The lowest D level of three bosons on a centre of charge 10: Temple's bound with correlated Gaussians

Three identical spinless bosons of unit mass and charge −1 move around a fixed charge Z = 10. In the continuum and in atomic units, H = Σᵢ(pᵢ²/2 − 10/rᵢ) + Σᵢ<ⱼ 1/rᵢⱼ. The sector D has L = 2 and even parity, with multiplets at E₁ ≤ E₂ ≤ …. Enclose E₁.

Bounds and ranges are rounded outwards (lower ends down, upper ends up), with c and η rounded up, and ρ − U down. The tables' gaps and shares come from the printed numbers.

Without repulsion D begins with 1s²3d at −105.56; 1s²4d at −103.125. With hydrogenic orbitals of charge ζ, the repulsion in 1s²3d D is, in Slater integrals, F⁰(1s,1s) + 2F⁰(1s,3d) + 2G²(1s,3d)/5 = (5/8 + 1819/8192 + 81/163840)ζ ≤ 0.8476ζ. So E₁ ≤ (19/18)(ζ² − 20ζ) + 0.8476ζ, or −97.249 at ζ = 9.60. Temple's inequality needs a proved ρ ≤ E₂ above the trial energy U, and −103.125 falls 5.9 short of this one. Bazley's inequality 1/r₁₂ ≥ P(P r₁₂ P)⁻¹P gives solvable Hamiltonians below H, where P projects on pairs from a set of hydrogenic and compact Slater-type orbitals. All omitted orbitals of each l are lowered to the first of them (marked ≥) and feel no repulsion, so the lowest state that uses one is infinitely degenerate, and caps every bound.
orbitals | states | cap (core + omitted orbitals) | E₁ ≥ | E₂ ≥
no repulsion | – | – | −105.56 | −103.125
1s, 3d–4d | 13 | S + ≥5d at −97.43 | −99.07 | −97.49
1s, 3d–4d + 2 compact | 26 | S + ≥5d at −96.39 | −98.03 | −96.45
1s, 3d–5d + 5 compact | 151 | S + ≥6d at −95.52 | −97.75 | −96.18
1s, 3d–5d + 25 compact | 4003 | S + ≥6d at −95.38 | −97.57 | −96.02
1s, 3d–8d + 25 compact | 5979 | S + ≥9d at −94.61 | −97.56 | −96.01
We take ρ = −96.01.

Let ψ be a normalized sum of Gaussians exp(−Σ aᵢⱼ rᵢ·rⱼ) times (uₓ + iu_y)(vₓ + iv_y), with u and v linear in the rᵢ, projected on D. Put U = ⟨H⟩, R = (H − U)ψ and σ = ‖R‖. No spectrum lies between E₁ and ρ, so ⟨(H − E₁)(H − ρ)⟩ ≥ 0, which is Temple's E₁ ≥ U − σ²/(ρ − U). Gaussians lack cusps, so it can pay to discount R at high momenta. Inserting a weight 1/(H + c) > 0 replaces σ² by (ρ + c)⟨R,(H + c)⁻¹R⟩. Split H into kinetic and potential energy, T + V. In this sector H ≥ −97.56, so a dilation gives 0.89T + V ≥ −97.56/0.89. Hence H + c ≥ 0.11(T + 40) for c = 114.1 ≥ 0.11 × 40 + 97.56/0.89. As (ρ + c)/0.11 ≤ 165, the weighted bound is E₁ ≥ U − 165η/(ρ − U), for any η ≥ ⟨R,(T + 40)⁻¹R⟩. In ball arithmetic, with gaps relative to a binding energy of about 3.56:
Gaussians | U | ρ − U | σ² | Temple | η | weighted | its gap | seconds
1 | −88.05 | not positive | 5800 | no bound | 8.06 | no bound | – | 0.05
5 | −97.05 | 1.04 | 2450 | −2453 | 0.201 | −129.0 | 897% | 0.4
20 | −97.439 | 1.42 | 827 | −680 | 0.0184 | −99.58 | 60% | 1.1
60 | −97.46150 | 1.45 | 204 | −239 | 7.01×10⁻⁴ | −97.5413 | 2.2% | 4.0
150 | −97.462165 | 1.45 | 52.9 | −134.0 | 2.65×10⁻⁵ | −97.46519 | 0.085% | 15
350 | −97.4621832 | 1.45 | 13.2 | −106.57 | 6.25×10⁻⁶ | −97.462895 | 0.020% | 57

To get η, use 1/(T + 40) ≤ 2.61 Σ t·exp(−tT) over t = 0.01, 0.001, …. For three of the bases, here is ⟨R,exp(−tT)R⟩ with its rounded share of the sum. At all smaller t it's replaced by σ².
t | five Gaussians | 60 Gaussians | 350 Gaussians
0.01 | 1.93 (25%) | 0.00427 (16%) | 4.03×10⁻⁵ (17%)
0.001 | 20.7 (27%) | 0.0789 (29%) | 9.27×10⁻⁴ (39%)
10⁻⁴ | 222 (29%) | 0.713 (27%) | 0.00624 (26%)
10⁻⁵ | 1200 (16%) | 4.44 (17%) | 0.0205 (8.6%)
10⁻⁶ | – | 20.9 (7.8%) | 0.0633 (2.6%)
10⁻⁷ | – | 78.4 (2.9%) | 0.225 (0.94%)
the rest | 2450 (3.5%) | 204 (0.84%) | 13.2 (6.1%)

The last bound loses 165 × 6.25×10⁻⁶/1.45 = 7.11×10⁻⁴, where Temple's loses 13.2/1.45 = 9.10. Down the ladder the residual's effective kinetic energy σ²/η runs 720, 12000, 45000, 290000, 2.0×10⁶, 2.1×10⁶, against ⟨T⟩ ≈ 97.5. The earlier U lie 1.2, 2.1, 1.3, 0.97 and 0.69 times their η above the last U, whereas the bound has to allow for an error of 114η. The weighted bound first beats the comparison's −97.56 at 60 Gaussians. With ρ = −103.125 or −97.49 there would be no bound. Choosing the share of T and c afresh, the last gap would be 0.028% with ρ = −96.45, 0.022% with ρ = −96.18, 0.020% with ρ = −96.02 and 0.019% if ρ reached −95.90, a separate upper bound on E₂.

Thus −97.462895 ≤ E₁ ≤ −97.4621832, with the lower bound from the weighted column at 350 Gaussians. The D continuum starts at the lowest S level of two bosons, which a separate calculation puts in [−93.90682, −93.90680]. So E₁ is bound by 3.55536 to 3.55610. By Eckart, at most (U − E₁)/(ρ − E₁) ≤ 7.12×10⁻⁴/1.45 ≤ 5.0×10⁻⁴ of ψ's weight is in other levels. Uncertified, ψ has ⟨rᵢ⟩ = 0.5415, ⟨rᵢⱼ⟩ = 0.9584, ⟨1/rᵢ⟩ = 6.7546 and ⟨1/rᵢⱼ⟩ = 2.571, so ⟨V⟩ = −30 × 6.7546 + 3 × 2.571 ≈ −194.9.

The same method at other charges:
Z | ρ without repulsion | ρ with Bazley's | Gaussians | U | η | weighted
4 | −16.5 | −13.8044 | 350 | −13.8779475 | 1.38×10⁻⁶ | −13.878333
6 | −37.125 | −32.951 | 350 | −33.2953837 | 2.38×10⁻⁶ | −33.295696
18 | −334.125 | −321.11 | 350 | −327.127398 | 1.31×10⁻⁵ | −327.12842